A moment hierarchy for Cu₁₈ as a ring of 18 with third-neighbour bonds

All 18 sites are Cu²⁺ (s = 1/2). H = Σ J Sᵢ·Sⱼ over 36 bonds (model values, cm⁻¹):
J = 60 on the path 1–2–…–18, 1–18
J = 40 on 1–4, 1–16, 2–5, 2–17, 3–6, 3–18, 4–7, 5–8, 6–9, 7–10, 8–11, 9–12, 10–13, 11–14, 12–15, 13–16, 14–17, 15–18
It has 262,144 states and 36 site symmetries. Enclose its ground-state energy E₀.

Bounds are rounded outwards (lower ones down, upper ones up). Gaps and percentages come from the printed bounds.

Luttinger–Tisza. The matrix J has det(x − J) = (x + 200)(x + 20)²(x − 20)²(x − 200)(x³ − 120x² − 6000x + 152000)²(x³ + 120x² − 6000x − 152000)². Its lowest eigenvalue is −200, so J + μ ⪰ 0 for μ = 200. Then H + ½Σ μSᵢ² is a sum of squares, and E₀ ≥ −½Σ μ s(s+1) = −½(18×200×0.75) ≥ −1350.00. With s² instead, unentangled states have ⟨H⟩ ≥ −450.00.

Or split H into solvable pieces and their symmetry images, and add up the minima. S(A) sums the spins on the sites A:
  10 S₁·S(2,4,16,18) ≥ −10×(1/2)×(2 + 1) = −15 [18 images]
  10 S(1,3)·S(2,4,18) ≥ −10×1×(3/2 + 1) = −25 [18 images]
Pairs in several pieces get their full J: 6×10 = 60 on 1–2; 4×10 = 40 on 1–4 (and pairs equivalent by symmetry). So E₀ ≥ −18×15 − 18×25 = −720. Luttinger–Tisza's optimum would make 10 S(1,3)·S(2,4,18) ≈ −45, below its minimum.

Singlets on 1–18, 2–3, 4–5, 6–7, 8–9, 10–11, 12–13, 14–15, 16–17 give E₀ ≤ −9×45 = −405.

Matrix-product states of spin 0 keeping 10, 30 and 100 multiplets (1 s) certify E₀ ≤ −642.67, −644.12 and −644.14. From below, minimize ⟨H⟩ over moments that obey ⟨O†O⟩ ≥ 0 for O in a growing span of operators, and two commutator conditions that any ground state meets. Quadratics are Sᵢ·Sⱼ, Sᵢ×Sⱼ and the symmetric traceless tensors SᵢᵃSⱼᵇ. Gaps are relative to the best trial energy, −644.14:
  the identity and the 18 spins, which is Luttinger–Tisza with the best μ (9 moments, <0.1 s): E₀ ≥ −1350.00, gap 110%
  + quadratics on the 36 bonds (75 moments, <0.1 s): E₀ ≥ −662.58, gap 2.9%
  + quadratics on 90 pairs within distance 2 (260 moments, 0.3 s): E₀ ≥ −657.84, gap 2.1%
  + quadratics on all 153 pairs (317 moments, 0.8 s): E₀ ≥ −653.26, gap 1.4%
  + ⟨[H, Sᵢ·Sⱼ×Sₖ]⟩ = 0 (317 moments, 0.4 s): E₀ ≥ −652.54, gap 1.3%
  + ⟨[O†, [H, O]]⟩ ≥ 0 (317 moments, 3 s): E₀ ≥ −649.57, gap 0.84%
  + Sᵢ(Sⱼ·Sₖ) and Sᵢ·Sⱼ×Sₖ on connected sites (1775 moments, 13 s): E₀ ≥ −645.12, gap 0.15%
So −35.840 ≤ E₀/18 ≤ −35.785. Entanglement gains at least −450 + 644.14 = 194.14 cm⁻¹, and the enclosure's width, 0.98, is 0.50% of that.

The quadratics gain 696.74 in reaching −653.26. That bound falls to −656.43 (under 1% of the gain lost) without Sᵢ·Sⱼ, falls to −655.31 (under 1% of the gain lost) without Sᵢ×Sⱼ and falls to −653.52 (under 1% of the gain lost) without the tensors.

Uncertified mean ⟨Sᵢ·Sⱼ⟩ in the last relaxation (trial state in brackets), for 144 of the 153 pairs:
  distance 1: −0.404 (−0.403) on 18 pairs like 1–2, −0.290 (−0.291) on 18 pairs like 1–4
  distance 2: 0.232 (0.232) on 18 pairs like 1–3, 0.193 (0.194) on 18 pairs like 1–5, 0.159 (0.161) on 18 pairs like 1–7
  distance 3: −0.178 (−0.180) on 18 pairs like 1–6, −0.155 (−0.159) on 18 pairs like 1–8
  distance 4: 0.143 (0.146) on 18 pairs like 1–9
The pieces' gap of 12% arises as the trial state's unrounded correlations give 10 S₁·S(2,4,16,18) ≈ −13.9 against −15 and 10 S(1,3)·S(2,4,18) ≈ −21.9 against −25.

With ⟨H⟩ at most the trial energy, quadratics and commutators certify that in any ground state ⟨Sᵢ·Sⱼ⟩, averaged over the 18 pairs like 1–4, is in [−0.305, −0.265], below the unentangled limit −0.25. Likewise S(S+1) ≤ 0.6, so the total spin is 0. As no loop is frustrated, Lieb–Mattis agrees.